A rectangle in the magnetic field B = 8

The vertices are (0, 0), (2, 0), (2, 1) and (0, 1). Bound the lowest eigenvalue λ₁ of the continuum (−i∇ − A)², with curl A = B and hard walls.

Bounds, including that on |A|, are rounded outwards (lower ones down, upper ones up). Percentages come from the printed bounds.

The flux is 8×2/2π = 2.55 quanta. Take A = B(−0.8y + 0.4, 0.2x − 0.2).

corner | A/B | squared
(0, 0) | (0.4, −0.2) | 0.2
(2, 0) | (0.4, 0.2) | 0.2
(2, 1) | (−0.4, 0.2) | 0.2
(0, 1) | (−0.4, −0.2) | 0.2

So |A| ≤ 0.448B, and by the triangle inequality no √λₙ moves faster than 0.448 per unit of B. If the bound so carried for level n exceeds Ritz value n − 1, Lehmann–Goerisch restores tight lower bounds below n. Each step thus spends at least one level. At B = 0, where Lehmann–Goerisch starts the chain from Liu's bound on a higher level, 12.337 ≤ λ₁ ≤ 12.338. Each row carries one bound to the next field, checks it against the Ritz value below it, and encloses λ₁ there.

at the old B | new B | carried bound | Ritz | λ₁
λ₁₅ ≥ 128.2 | 1.55 | (√128.2 − 0.6944)² ≥ 112.9 | λ₁₄ ≤ 111.3 | 12.39 to 12.40
λ₁₄ ≥ 110.4 | 2.15 | (√110.4 − 0.2688)² ≥ 104.8 | λ₁₃ ≤ 104.1 | 12.45 to 12.46
λ₁₃ ≥ 103.7 | 2.5 | (√103.7 − 0.1568)² ≥ 100.5 | λ₁₂ ≤ 99.18 | 12.49 to 12.50
λ₁₂ ≥ 98.42 | 3 | (√98.42 − 0.224)² ≥ 94.02 | λ₁₁ ≤ 93.51 | 12.56 to 12.57
λ₁₀ ≥ 91.68 | 4.05 | (√91.68 − 0.4704)² ≥ 82.89 | λ₉ ≤ 82.17 | 12.75 to 12.76
λ₉ ≥ 82.04 | 6.15 | (√82.04 − 0.9408)² ≥ 65.88 | λ₈ ≤ 65.51 | 13.29 to 13.30
λ₇ ≥ 64.53 | 7.7 | (√64.53 − 0.6944)² ≥ 53.85 | λ₆ ≤ 53.35 | 13.82 to 13.83
λ₆ ≥ 53.31 | 8 | (√53.31 − 0.1344)² ≥ 51.36 | λ₅ ≤ 47.26 | 13.9454 to 13.9455

After 8 steps with 621 quintic functions (1.5 s), 13.9454 ≤ λ₁ ≤ 13.9455, a width of 0.0062% of the magnetic shift, which is about 13.9455 − 12.337 = 1.6085. Also 20.06 ≤ λ₂ ≤ 20.07 and 30.05 ≤ λ₃ ≤ 30.06. The Landau bound λ₁ ≥ B reaches 57% of λ₁, and the diamagnetic bound, which is the field-free 12.337, reaches 88%. Uncertified, the field-free state has the position covariance C ≈ [0.131, 0; 0, 0.0327], so its shift B² det C/tr C ≈ 1.67 in the best linear gauge is 1.04 times the true one.